Twelve strictly correlated electrons in a Gaussian cloud with a dome-shaped core

In continuous three-dimensional space, twelve electrons have a density ρ that is the sum of a part ∝ √(1 − r²/4) for r < 2, holding 2, and a part ∝ exp(−r²/25), holding 10. Pairs at distance d repel with w = 1/d. V is the least mean repulsion of any plan, a joint distribution of the 12 positions with density ρ.

Bounds on V are rounded outwards (lower ones down, upper ones up), and percentages come from the printed numbers unless stated otherwise. Each ⟨1/r⟩_k is rounded up.

A simple plan puts electron k in the k-th concentric shell of unit charge, in a random direction. By Newton's theorem it sees the inner ones as central charges, so V ≤ Σ(k − 1)⟨1/r⟩_k ≤ 1·0.645 + 2·0.472 + 3·0.320 + 4·0.258 + 5·0.222 + 6·0.195 + 7·0.175 + 8·0.157 + 9·0.140 + 10·0.123 + 11·0.0991 ≤ 12.0.

Upper bounds. The mean number N(r) within r is 1, 2, … at r = 1.34, 1.77, 2.70, 3.54, 4.22, 4.83, 5.44, 6.07, 6.77, 7.62, 8.84. Cut ρ into 2400 thin shells of equal weight, deal them into 200 equally likely configurations, optimize each one's angles and rotate it at random. Placing electrons at N(r) = t, 1 + t, 2 + t, … for 0 < t < 1 gives V ≤ 10.3171, the zigzag t, 2 − t, 2 + t, 4 − t, 4 + t, … gives 10.2853, and annealing the deal gives 10.2763 (8 s).

Lower bounds. Suppose w ≥ g = u(r) + u(r′) + Σ_{l≤L} K_l(r, r′) P_l(cos θ) at all radii and mutual angles θ, where each kernel K_l is positive semidefinite. Summed over all pairs and self-pairs, its term is a sum of squared multipole moments, which average at least those of ρ (zero for l > 0). So V ≥ 11∫ρu + ½∬ρρK₀ − ½Σ∫ρK_l(r, r). A semidefinite program finds g in 20 radial splines, and interval arithmetic checks it everywhere, lowering it slightly where needed. Gaps to the best plan are relative to its repulsion:
L | unknowns | V ≥ | gap | time | g at r = r′ = 4.8
0 | 210 | 7.9742 | 22% | 4 s | 0.104
1 | 420 | 9.9302 | 3.4% | 8 s | 0.146 + 0.059 cos θ
2 | 630 | 10.1968 | 0.77% | 11 s | 0.159 + 0.079 cos θ + 0.024 P₂
3 | 840 | 10.2592 | 0.17% | 14 s | 0.166 + 0.093 cos θ + 0.039 P₂ + 0.011 P₃
4 | 1050 | 10.2593 | 0.17% | 17 s | 0.166 + 0.092 cos θ + 0.039 P₂ + 0.011 P₃
Terms of g under 0.0005 in size are left out.

So 10.2593 ≤ V ≤ 10.2763. What follows is uncertified. In the best plan, multipole fluctuations account for 5% of the unrounded gap (l = 1) and 8% (l = 2). The rest is any other l, w − g on the plan's pairs, and discretization.

The bound's derivative approximates the Kantorovich potential v = δV/δρ; a trap −v would balance the repulsion. The last three columns are averages over the best plan, for an electron at r and for the count within r:
r | N(r) | ρ | v − v(11) | r² × outward force | distance to nearest neighbour | count's variance
0.75 | 0.20 | 0.11 | 1.93 | 0.12 | 2.4 | 0.16
1.1 | 0.59 | 0.098 | 1.84 | 0.34 | 2.4 | 0.24
1.7 | 1.82 | 0.066 | 1.66 | 0.91 | 2.5 | 0.21
2.7 | 3.00 | 0.011 | 1.35 | 2.16 | 2.9 | 0.11
3.7 | 4.22 | 0.0083 | 1.08 | 3.49 | 3.7 | 0.51
4.5 | 5.45 | 0.0064 | 0.886 | 4.54 | 4.2 | 0.42
5.2 | 6.61 | 0.0049 | 0.738 | 5.38 | 4.6 | 0.86
5.9 | 7.74 | 0.0036 | 0.607 | 6.13 | 5.1 | 0.65
6.8 | 9.04 | 0.0023 | 0.459 | 7.01 | 5.5 | 0.49
7.8 | 10.18 | 0.0013 | 0.320 | 7.82 | 6.3 | 0.64
9.6 | 11.39 | 0.00036 | 0.121 | 8.85 | 7.6 | 0.24
11 | 11.79 | 0.00011 | 0 | 9.45 | 8.1 | 0.17

How closely the rounded series for g follow w at r = r′ = 4.8:
θ | w | L = 1 | L = 2 | L = 4
15° | 0.798 | 0.203 | 0.257 | 0.299
30° | 0.402 | 0.197 | 0.242 | 0.274
45° | 0.272 | 0.188 | 0.221 | 0.239
60° | 0.208 | 0.176 | 0.196 | 0.202
75° | 0.171 | 0.161 | 0.170 | 0.170
90° | 0.147 | 0.146 | 0.147 | 0.147
105° | 0.131 | 0.131 | 0.129 | 0.130
120° | 0.120 | 0.117 | 0.117 | 0.120
150° | 0.108 | 0.095 | 0.106 | 0.107
180° | 0.104 | 0.087 | 0.104 | 0.102

Each program's dual is a relaxed pair distribution. In any plan 12 + 2⟨Σ_{i<j} P_l(cos θ)⟩ is a mean square, but these distributions need to keep it nonnegative only for l ≤ L:
l | L = 1 | L = 2 | L = 4 | plan
1 | 0.1 | 0.1 | 0.1 | 0.1
2 | −48 | 1.7 | 1.1 | 1.1
3 | 26 | −38 | 5 | 4
4 | 51 | 57 | 10 | 16
5 | −4 | 0.9 | 31 | 24
6 | −13 | 35 | 11 | 13

Some of the plan's configurations, as radii and angles from the outermost, with their repulsion before rounding:
8.5 at 0°, 8.1 at 86°, 7.6 at 97°, 7.5 at 165°, 6.2 at 83°, 4.9 at 73°, 4.5 at 124°, 3.4 at 50°, 2.9 at 131°, 2.3 at 44°, 2.0 at 116°, 0.60 at 90°: repulsion 10.3
9.7 at 0°, 8.8 at 169°, 6.9 at 94°, 6.5 at 88°, 6.1 at 87°, 5.4 at 92°, 4.1 at 54°, 3.8 at 136°, 2.9 at 32°, 2.5 at 136°, 1.6 at 88°, 0.87 at 87°: repulsion 10.3
10 at 0°, 8.0 at 142°, 7.2 at 121°, 6.0 at 77°, 5.4 at 69°, 5.2 at 68°, 4.5 at 127°, 4.3 at 58°, 3.5 at 132°, 1.9 at 23°, 1.6 at 115°, 1.0 at 105°: repulsion 10.3
11 at 0°, 7.5 at 157°, 6.8 at 98°, 6.3 at 97°, 5.9 at 89°, 5.7 at 81°, 4.7 at 60°, 3.8 at 143°, 3.1 at 23°, 1.9 at 127°, 1.5 at 79°, 1.2 at 86°: repulsion 10.3
12 at 0°, 7.3 at 155°, 6.6 at 102°, 6.4 at 98°, 5.7 at 83°, 5.5 at 85°, 5.0 at 62°, 3.6 at 145°, 3.4 at 18°, 1.8 at 124°, 1.4 at 80°, 1.3 at 79°: repulsion 10.2